Density-matrix bounds for sulfur dioxide (SO₂) as the orbital space grows

The model geometry is C2v, with these bond lengths in Å: each S–O 1.45. Angle: O1–S–O2 119°. H(M) is the Coulomb Hamiltonian of 6 electrons in the 3 highest filled orbitals of restricted Hartree–Fock/cc-pVTZ and the first M − 3 of their MP2 natural virtual orbitals, with 13 inner orbitals (7 a₁, 2 b₁, 4 b₂) kept full. This finite model is defined by its integrals in double precision, and its lower bounds say nothing about the continuum.

Orbitals (C2v labels; main atomic weights; outer means beyond the valence shells):
1 (b₂): nonbonding; O 2p 97%
2 (a₂): nonbonding π; O 2p 96%
3 (a₁): mixed; O 2p 62%, S 3s 17%
4 (b₁): π*(S–O); S 3p 55%, O 2p 40%
5 (a₁): partly outer O p
6 (b₂): σ*(S–O); S 3p 52%, O 2p 17%, non-valence 22%
7 (a₂): outer O p
8 (a₁): outer
9 (b₂): outer O p
10 (b₁): outer S d
11 (b₂), 12 (a₂), 13 (a₁), 14 (a₁), 15 (b₁): outer O d

E(M) is its lowest singlet eigenvalue, in millihartree (mEh) from the Hartree–Fock determinant Φ, at −547.2839 hartree. How tight are the lower bounds at M = 4, 5, 6, 8, 9, 12 and 15, and does a bound for one space hold in the next?

Energy bounds are rounded outwards (lower ones down, upper ones up), and the tabulated MP2, CCSD and CCSD(T) energies towards E. The gaps and percentages that follow come from the printed numbers, and are rounded up where marked ≤.

⟨H⟩ is linear in the one- and two-electron density matrices (the moments), so its minimum under conditions that every state obeys is a lower bound, here certified in interval arithmetic. The minimizing moments are called the optimum. With annihilators a, occupations n = a†a and their total N, ⟨B†B⟩ ≥ 0 for any linear combination B of monomials aa (D), a†a† (Q) or a†a (G). For aaa (T1) or a†aa (T2), the three-electron terms cancel in ⟨B†B + BB†⟩ ≥ 0. The moments are spin-invariant, and obey the sum rules ⟨X(N − 6)⟩ = ⟨XS_z⟩ = 0 for X = 1 or a†a.

The MP2 occupations of orbitals 4 to 15 are 0.043, 0.020, 0.019, 0.0042, 0.0041, 0.0026, 0.0017, 0.0015, 0.0015, 0.0014, 0.0014, 0.0013. Full CI gives the trial states Ψ, which are numerically exact.
M | determinants | totally symmetric singlet functions | distinct moments | E ≤
4 | C(4,3)² = 16 | 4 | 32 | −23.1628
5 | C(5,3)² = 100 | 17 | 64 | −47.2744
6 | C(6,3)² = 400 | 52 | 117 | −69.8608
8 | C(8,3)² = 3,136 | 318 | 319 | −84.2648
9 | C(9,3)² = 7,056 | 666 | 492 | −90.7375
12 | C(12,3)² = 48,400 | 4,015 | 1,431 | −98.36
15 | C(15,3)² = 207,025 | 16,093 | 3,375 | −107.83

Lower bounds, each with its gap over the correlation energy −E(M) and its seconds (– was not run):
M | DQ | DQG | DQG+T1 | DQG+T1+T2
4 | −23.1629 (≤ 0.00044%, 0.01) | −23.1629 (≤ 0.00044%, 0.02) | −23.1629 (≤ 0.00044%, 0.03) | −23.1629 (≤ 0.00044%, 0.05)
5 | −157.8 (234%, 0.02) | −48.329 (2.2%, 0.04) | −48.049 (1.6%, 0.05) | −47.2932 (0.040%, 0.1)
6 | −407 (483%, 0.02) | −72.39 (3.6%, 0.04) | −71.326 (2.1%, 0.06) | −70.0340 (0.25%, 0.2)
8 | −516 (512%, 0.06) | −88.86 (5.5%, 0.1) | −87.46 (3.8%, 0.3) | −84.4361 (0.20%, 1.5)
9 | −578 (537%, 0.09) | −95.71 (5.5%, 0.2) | −94.62 (4.3%, 0.6) | −90.8996 (0.18%, 3.8)
12 | −610 (520%, 1.2) | −105.01 (6.8%, 1.7) | −104.28 (6.0%, 5.1) | –
15 | −631 (485%, 15) | −115.30 (6.9%, 27) | – | –
At M = 4 there are only two holes, for which Q is exact.

At M = 5 (moments are uncertified), the DQG optimum violates T1, for example on orbitals 1 [nonbonding], 2 [nonbonding π], 3 [mixed], 4 [π*(S–O)] and 5 [partly outer O p]. Take B₁ = a₃↓a₃↑a₁↑, B₂ = a₅↑a₄↑a₂↓ and B₃ = a₅↑a₃↓a₁↑, with {B₁†, B₂} = 0 (braces are anticommutators).
rounded mean of | Ψ | DQG
{B₁†, B₁} = n₁↑n₃↑n₃↓ + (1−n₁↑)(1−n₃↑)(1−n₃↓) = 1 − n₁↑ − n₃↑ − n₃↓ + n₁↑n₃↑ + n₁↑n₃↓ + n₃↑n₃↓ | 0.98882 | 0.98852
{B₂†, B₂} = n₂↓n₄↑n₅↑ + (1−n₂↓)(1−n₄↑)(1−n₅↑) | 0.00523 | 0.00545
{B₃†, B₃} = n₁↑n₃↓n₅↑ + (1−n₁↑)(1−n₃↓)(1−n₅↑) | 0.00034 | 0.00013
{B₁†, B₃} = −[n₁↑n₃↓ − (1−n₁↑)(1−n₃↓)]a†₃↑a₅↑ = (1 − n₁↑ − n₃↓)a†₃↑a₅↑ | 0.01287 | 0.01328
{B₂†, B₃} = [n₅↑ + (1−n₅↑)]a†₂↓a†₄↑a₃↓a₁↑ = a†₂↓a†₄↑a₃↓a₁↑ | 0.00011 | 0.00083
For B = B₁ + 7B₂ − 46B₃, the last column gives ⟨B†B + BB†⟩ = 0.98852 + 49×0.00545 + 2116×0.00013 − 92×0.01328 − 644×0.00083 = −0.22563, against 0.70965 in Ψ. Alone, this 3×3 block gives E ≥ −48.308, closing 2.0% of the gap.

At M = 5, the DQG optimum violates T2, for example on orbitals 1 [nonbonding], 3 [mixed], 4 [π*(S–O)] and 5 [partly outer O p]. Take B₁ = a†₄↓a₃↑a₁↑ and B₂ = a†₄↓a₅↑a₁↑.
rounded mean of | Ψ | DQG
{B₁†, B₁} = n₁↑n₃↑(1−n₄↓) + (1−n₁↑)(1−n₃↑)n₄↓ = n₄↓ + n₁↑n₃↑ − n₁↑n₄↓ − n₃↑n₄↓ | 0.96764 | 0.96595
{B₂†, B₂} = n₁↑(1−n₄↓)n₅↑ + (1−n₁↑)n₄↓(1−n₅↑) | 0.00040 | 0.00003
{B₁†, B₂} = [n₁↑(1−n₄↓) − (1−n₁↑)n₄↓]a†₃↑a₅↑ = (n₁↑ − n₄↓)a†₃↑a₅↑ | −0.01321 | −0.01396
In the last column the cross term's size exceeds the Cauchy–Schwarz limit √(0.96595×0.00003) = 0.00538. For B = B₁ + 44B₂, ⟨B†B + BB†⟩ = 0.96595 + 1936×0.00003 − 88×0.01396 = −0.20445, against 0.57956 in Ψ. Alone, this 2×2 block gives E ≥ −48.322, closing 0.7% of the gap.

At M = 6, the DQG optimum violates T1, for example on orbitals 3 [mixed], 4 [π*(S–O)] and 6 [σ*(S–O)]. Take B₁ = a₆↑a₄↓a₄↑ and B₂ = a₆↑a₃↓a₃↑.
rounded mean of | Ψ | DQG
{B₁†, B₁} = n₄↑n₄↓n₆↑ + (1−n₄↑)(1−n₄↓)(1−n₆↑) = 1 − n₄↑ − n₄↓ − n₆↑ + n₄↑n₄↓ + n₄↑n₆↑ + n₄↓n₆↑ | 0.9607 | 0.9606
{B₂†, B₂} = n₃↑n₃↓n₆↑ + (1−n₃↑)(1−n₃↓)(1−n₆↑) | 0.0014 | 0.0004
{B₁†, B₂} = [n₆↑ + (1−n₆↑)]a†₄↑a†₄↓a₃↓a₃↑ = a†₄↑a†₄↓a₃↓a₃↑ | −0.0291 | −0.0422
In the last column the cross term's size exceeds the Cauchy–Schwarz limit √(0.9606×0.0004) = 0.0196. For B = B₁ + 15B₂, ⟨B†B + BB†⟩ = 0.9606 + 225×0.0004 − 30×0.0422 = −0.2154, against 0.4027 in Ψ. Alone, this 2×2 block gives E ≥ −72.25, closing 5.5% of the gap.

At M = 6, the DQG optimum violates T2, for example on orbitals 2 [nonbonding π], 3 [mixed] and 6 [σ*(S–O)]. Take B₁ = a†₃↓a₆↑a₂↑ and B₂ = a†₂↓a₆↑a₃↑.
rounded mean of | Ψ | DQG
{B₁†, B₁} = n₂↑(1−n₃↓)n₆↑ + (1−n₂↑)n₃↓(1−n₆↑) = n₃↓ − n₂↑n₃↓ + n₂↑n₆↑ − n₃↓n₆↑ | 0.0227 | 0.0253
{B₂†, B₂} = (1−n₂↓)n₃↑n₆↑ + n₂↓(1−n₃↑)(1−n₆↑) | 0.0012 | −0.0002
{B₁†, B₂} = −[n₆↑ + (1−n₆↑)]a†₂↑a†₂↓a₃↓a₃↑ = −a†₂↑a†₂↓a₃↓a₃↑ | −0.0040 | −0.0059
The last column's −0.0002 for B₂ is already impossible, and the cross term makes it worse. For B = B₁ + 3B₂, ⟨B†B + BB†⟩ = 0.0253 − 9×0.0002 − 6×0.0059 = −0.0119, against 0.0095 in Ψ. Alone, this 2×2 block gives E ≥ −72.29, closing 4.0% of the gap.

The best bounds enclose the fall in E at each step. The last two columns name the first trial state that lies below the smaller space's lower bound.
step | at least | at most | undercuts DQG | undercuts DQ
4 → 5 | −23.1629 − (−47.2744) = 24.1115 | −23.1628 − (−47.2932) = 24.1304 | M = 5 | M = 5
5 → 6 | −47.2932 − (−69.8608) = 22.5676 | −47.2744 − (−70.0340) = 22.7596 | M = 6 | none here
6 → 8 | −70.0340 − (−84.2648) = 14.2308 | −69.8608 − (−84.4361) = 14.5753 | M = 8 | none here
8 → 9 | −84.4361 − (−90.7375) = 6.3014 | −84.2648 − (−90.8996) = 6.6348 | M = 9 | none here
9 → 12 | −90.8996 − (−98.36) = 7.4604 | −90.7375 − (−104.28) = 13.5425 | M = 12 | none here
12 → 15 | −104.28 − (−107.83) = 3.55 | −98.36 − (−115.30) = 16.94 | M = 15 | none here
So a bound does not carry over: the best one for M = 4, 5, 6, 8, 9 or 12 is provably false in the next space.

Floating-point approximations, and the side of E(M) on which the bounds put them:
M | MP2 | CCSD | CCSD(T)
4 | −14.0 above | −23.1629 undecided | −23.1629 undecided
5 | −39.7 above | −46.99 above | −47.093 above
6 | −67.0 above | −69.22 above | −69.35 above
8 | −78.5 above | −82.57 above | −83.93 above
9 | −85.4 above | −88.5 above | −90.599 above
12 | −92.0 above | −95.8 above | −98.22 above
15 | −101.1 above | −104.9 above | −107.68 above
With all 78 virtual orbitals, MP2 gives −136.4.